Closed-form bounds for 1,3,5-triphenylbenzene in the Hubbard model

The molecule is C₂₄H₁₈, with the SMILES c1ccc(-c2cc(-c3ccccc3)cc(-c3ccccc3)c2)cc1. Its 24 carbons, numbered in that order, have one π orbital each, and the 27 bonds are 1–2–…–13, 14–15–…–21, 23–24, 1–24, 4–23, 5–22, 7–14, 8–13, 15–22 and 16–21. The Hamiltonian is H = −t Σ hᵢⱼ + U Σ nᵢ↑nᵢ↓, where hᵢⱼ = Σσ (c†ᵢσ cⱼσ + h.c.) hops along a bond. Here t = 1 and U = 4, so energies are in units of t.

We bracket E₀, the lowest energy of this finite lattice model with 24 π electrons, from the bond graph and its spectrum. Working figures are rounded, while bounds come from interval arithmetic.

Bounds are rounded outwards (lower ones down, upper ones up), and working figures to the nearest. Gaps and percentages come from the printed bounds, and a percentage after “at least” is rounded down.

The graph is bipartite, with the 12 atoms 1, 3, 5, 7, 9, 11, 13, 15, 17, 19, 21 and 23 on one sublattice and 12 on the other, so by Lieb's theorem the ground state has spin 0. Its adjacency matrix A has no zero eigenvalues, and the eigenvalues are ±x, where y = x² solves y¹² − 27y¹¹ + 315y¹⁰ − … + 256 = 0. So x = 2.41987, 2.13578 (twice), 1.82254, 1.41421 (twice), 1 (three times), 0.90697 and 0.66215 (twice). Dropping the repulsion gives E₀ ≥ −2Σx ≥ −33.148.

Langer and Mattis's bound splits H − 24 by spin, into two copies of Tσ + Σsᵢ(nᵢσ − ½), where Tσ is one spin's hopping and sᵢ = 2nᵢ,−σ − 1 = ±1 is conserved. With s the diagonal matrix of those signs, each is at least −½tr√(A² + 1 − (As + sA)). Changing sign on one sublattice reverses only the last term, so by concavity it can be dropped:
E₀ ≥ 24 − tr√(A² + 1) ≈ 24 − 2(2.6184 + 2×2.3583 + 2.0789 + 2×1.7320 + 3×1.4142 + 1.3500 + 2×1.1994) = −17.7386, and the certified bound is E₀ ≥ −17.739.

Counting closed walks avoids the eigenvalues. From tr A² = 54, Jensen's inequality gives E₀ ≥ 24 − 24√(9/4 + 1) ≥ −19.267. The graph has 27 bonds, 36 two-bond paths, 48 three-bond paths, six three-armed stars and four 6-cycles, so tr A⁴ = 2×27 + 4×36 = 198 and tr A⁶ = 2×27 + 12×36 + 6×48 + 12×6 + 12×4 = 894. The Gauss rule with these moments of y = x² has nodes at the roots of 51y² − 299y + 252, 1.0204 and 4.8423, with weights 16.2787 and 7.7213. It can only overestimate √(y + 1), whose fourth derivative is negative, so E₀ ≥ −17.802, which recovers 96% of the 1.528 that Jensen lost.

For upper bounds, let the two spins fill the negative levels of −A with opposite staggered potentials ±Δ. At Δ = 1.5, with ω = √(x² + Δ²), each eigenvalue ±x contributes −x²/ω to the hopping energy and Δ/ω to the total staggered moment.

x | eigenvalues | ω | x²/ω | Δ/ω
2.41987 | 2 | 2.84706 | 2.05678 | 0.52686
2.13578 | 4 | 2.60990 | 1.74779 | 0.57473
1.82254 | 2 | 2.36043 | 1.40722 | 0.63548
1.41421 | 4 | 2.06155 | 0.97014 | 0.72761
1.00000 | 6 | 1.80278 | 0.55470 | 0.83205
0.90697 | 2 | 1.75288 | 0.46928 | 0.85573
0.66215 | 4 | 1.63965 | 0.26740 | 0.91483

The hopping energy is −23.13608, and the moment per atom is m = 0.745713. Each atom's double occupancy is (1 − mᵢ²)/4, and uneven moments only lower the total, so this spin-density wave's repulsion is at most 24(1 − m²) ≈ 10.65389, and E₀ ≤ −12.482. A self-consistent unrestricted determinant reaches −12.509, with |n↑ − n↓| = 0.77 (6, 14, 22), 0.76 (1, 2, 3, 9, 10, 11, 12, 13, 17, 18, 19, 20, 21, 23, 24) and 0.68 (4, 5, 7, 8, 15, 16) on the atoms in brackets.

A product of singlets puts the six-electron ground state on the hexagons {1, 2, 3, 4, 23, 24}, {5, 6, 7, 14, 15, 22}, {8, 9, 10, 11, 12, 13} and {16, 17, 18, 19, 20, 21} (at most −3.6687 each). The other three bonds average to zero, so E₀ ≤ −14.674.

With the product of singlets, −17.739 ≤ E₀ ≤ −14.674, a gap of 21% of that state's binding energy from separate atoms. A matrix-product state of bond dimension 200 reaches −15.513, so at least 27% of that gap is on the upper side. Redoing the closed-form constructions at other U, with Δ retuned (to 0, the free determinant, for U ≤ 2), gives:

U | E₀ ≥ | ≤ spin-density wave | ≤ product of singlets | gap to the best of these
0.5 | −30.310 | −30.147 | −29.100 | 0.54%
1 | −27.789 | −27.147 | −26.404 | 2.4%
2 | −23.595 | −21.147 | −21.637 | 9.0%
8 | −11.429 | −6.606 | −8.192 | 40%
16 | −6.410 | −3.356 | −4.241 | 51%